Testing the textbook uncertainty estimate for a Coulomb-plus-quadratic potential in three dimensions

(a) A particle in three dimensions has H = −∇² + V with V = 2r² − 6/r (ħ²/2m = 1). E₀ is its lowest energy. The kinetic energy here is at least (9/4)/⟨r²⟩. Let C be the minimum over s > 0 of F = 9/(4s²) + V(s). Prove or refute the claim E₀ ≥ C.
(b) E₀ is its lowest energy with angular momentum ℓ = 1. The kinetic energy here is at least (25/4)/⟨r²⟩. Let C be the minimum over s > 0 of F = 25/(4s²) + V(s). The rest is as in (a).
(c) E₀ is its lowest energy with angular momentum ℓ = 2. The kinetic energy here is at least (49/4)/⟨r²⟩. Let C be the minimum over s > 0 of F = 49/(4s²) + V(s). The rest is as in (a).

Bounds, including those on C, are rounded outwards (lower ones down, upper ones up). Gaps and percentages come from the rounded numbers as printed.

(a) The ground state has no node, so work among radial states. Here ∇²ψ = ψ″ + 2ψ′/r, with weight r².

Jensen's inequality would settle it if V were convex in r², but −6/r is concave in it. Here F = 2s² − 6/s + 9/(4s²), and
  s²(F + 46/15) = 2s⁴ + 46s²/15 − 6s + 9/4 = 2(s² − 5/12)² + (71/15)(s − 45/71)² + 7/5112 ≥ 0
while F(2/3) = 8/9 − 9 + 81/16 = −439/144 < −3.048. So C is at most that, and at least −46/15 > −3.067.

The state ψ = e^(−ar) has ⟨rⁿ⁺¹⟩/⟨rⁿ⟩ = (n + 3)/(2a), and kinetic energy a². So ⟨H⟩ = a² + 6/a² − 6a, which has a minimum near a = 3.19, and a = 3 gives E₀ ≤ 9 + 2/3 − 18 = −25/3 < −8.333. That is less than C, so the claim is false.

A valid lower bound. For real W(r), integrating ‖ψ′ + Wψ‖² by parts gives H = A†A + U, with A = d/dr + W and U = V + div W − W², where div W = W′ + 2W/r (it is enough to treat ψ that vanish near r = 0). As A†A ≥ 0, E₀ ≥ inf U, and a number lies under U if the difference can be written with no negative term. With W = br + a, U = (2 − b²)r² − 2abr + 3b − a² + (2a − 6)/r, and inf U is largest near a = 3.00 and b = 0.303. For W = r/3 + 3,
  div W = 1 + 6/r and W² = r²/9 + 2r + 9
  U = 17r²/9 − 2r − 8
  U + 145/17 = 17r²/9 − 2r + 9/17 = (17/9)(r − 9/17)² ≥ 0
so E₀ ≥ −145/17 > −8.530.

So −8.530 ≤ E₀ ≤ −8.333, a gap of 2.0% of the kinetic energy (10.1). Numerically (uncertified) E₀ ≈ −8.3957. On the same scale the lower bound misses it by 1.3%, and the upper by 0.62%. C ≈ −3.0627 lies above the numerical E₀ by 53% of that scale.

(b) Writing ψ = rYf(r), with Y a spherical harmonic, makes f a radial function in 5 dimensions, with ∇²f = f″ + 4f′/r and weight r⁴.

Jensen's inequality would settle it if V were convex in r², but −6/r is concave in it. Here F = 2s² − 6/s + 25/(4s²), and
  s²(F − 17/8) = 2s⁴ − 17s²/8 − 6s + 25/4 = 2(s² − 6/5)² + (107/40)(s − 120/107)² + 59/10700 ≥ 0
while F(7/6) = 49/18 − 36/7 + 225/49 = 1915/882 < 2.172. So C is at most that, and at least 17/8 = 2.125.

The state f = e^(−a²r²/2) has ⟨rⁿ⁺²⟩/⟨rⁿ⟩ = (n + 5)/(2a²) and ⟨r⟩ = 8/(3√π·a), and kinetic energy 5a²/2. So ⟨H⟩ = 5a²/2 + 5/a² − 8a/√π, which has a minimum near a = 1.50, and a = 3/2 gives E₀ ≤ 45/8 + 20/9 − 12/√π = 565/72 − 12/√π < 1.077. That is less than C, so the claim is false.

A valid lower bound. For real W(r), integrating ‖f′ + Wf‖² by parts gives H = A†A + U, with A = d/dr + W and U = V + div W − W², where div W = W′ + 4W/r (it is enough to treat f that vanish near r = 0). With W = kr + b + a/r, U = (2 − k²)r² − 2bkr − 2ak − b² + 5k + (−2ab + 4b − 6)/r + (3a − a²)/r², and inf U is largest near a = 0.0847, b = 1.18 and k = 1.10. For W = 11r/10 + 47/40 + 3/(32r),
  div W = 11/2 + 47/(10r) + 9/(32r²) and W² = 121r²/100 + 517r/200 + 2539/1600 + 141/(640r) + 9/(1024r²)
  U = 79r²/100 − 517r/200 + 6261/1600 − 973/(640r) + 279/(1024r²)
  r²(U − 43/50) = 79r⁴/100 − 517r³/200 + 977r²/320 − 973r/640 + 279/1024 = (r − 1/2)²[(79/100)(r − 359/316)² + 77/7900] + (1/32)(r − 27/40)² + 9/10240 ≥ 0
so E₀ ≥ 43/50 = 0.86.

So 0.860 ≤ E₀ ≤ 1.077, a gap of 3.7% of the kinetic energy (5.80). Numerically (uncertified) E₀ ≈ 0.9084. On the same scale the lower bound misses it by 0.83%, and the upper by 2.9%. C ≈ 2.1307 lies above the numerical E₀ by 21% of that scale.

(c) Writing ψ = r²Yf(r), with Y a spherical harmonic, makes f a radial function in 7 dimensions, with ∇²f = f″ + 6f′/r and weight r⁶.

Jensen's inequality would settle it if V were convex in r², but −6/r is concave in it. Here F = 2s² − 6/s + 49/(4s²), and
  s²(F − 147/25) = 2s⁴ − 147s²/25 − 6s + 49/4 = 2(s² − 2)² + (53/25)(s − 75/53)² + 1/212 ≥ 0
while F(3/2) = 9/2 − 4 + 49/9 = 107/18 < 5.945. So C is at most that, and at least 147/25 = 5.88.

The state f = e^(−a²r²/2) has ⟨rⁿ⁺²⟩/⟨rⁿ⟩ = (n + 7)/(2a²) and ⟨r⟩ = 16/(5√π·a), and kinetic energy 7a²/2. So ⟨H⟩ = 7a²/2 + 7/a² − 32a/(5√π), which has a minimum near a = 1.34, and a = 4/3 gives E₀ ≤ 56/9 + 63/16 − 128/(15√π) < 5.346. That is less than C, so the claim is false.

A valid lower bound. For real W(r), integrating ‖f′ + Wf‖² by parts gives H = A†A + U, with A = d/dr + W and U = V + div W − W², where div W = W′ + 6W/r (it is enough to treat f that vanish near r = 0). With W = br + a, U = (2 − b²)r² − 2abr + 7b − a² + (6a − 6)/r, and inf U is largest near a = 1.00 and b = 1.10. For W = 9r/8 + 1,
  div W = 63/8 + 6/r and W² = 81r²/64 + 9r/4 + 1
  U = 47r²/64 − 9r/4 + 55/8
  U − 103/20 = 47r²/64 − 9r/4 + 69/40 = (47/64)(r − 72/47)² + 3/1880 ≥ 0
so E₀ ≥ 103/20 = 5.15.

So 5.150 ≤ E₀ ≤ 5.346, a gap of 3.1% of the kinetic energy (6.36). Numerically (uncertified) E₀ ≈ 5.2961. On the same scale the lower bound misses it by 2.3%, and the upper by 0.78%. C ≈ 5.8824 lies above the numerical E₀ by 9.2% of that scale.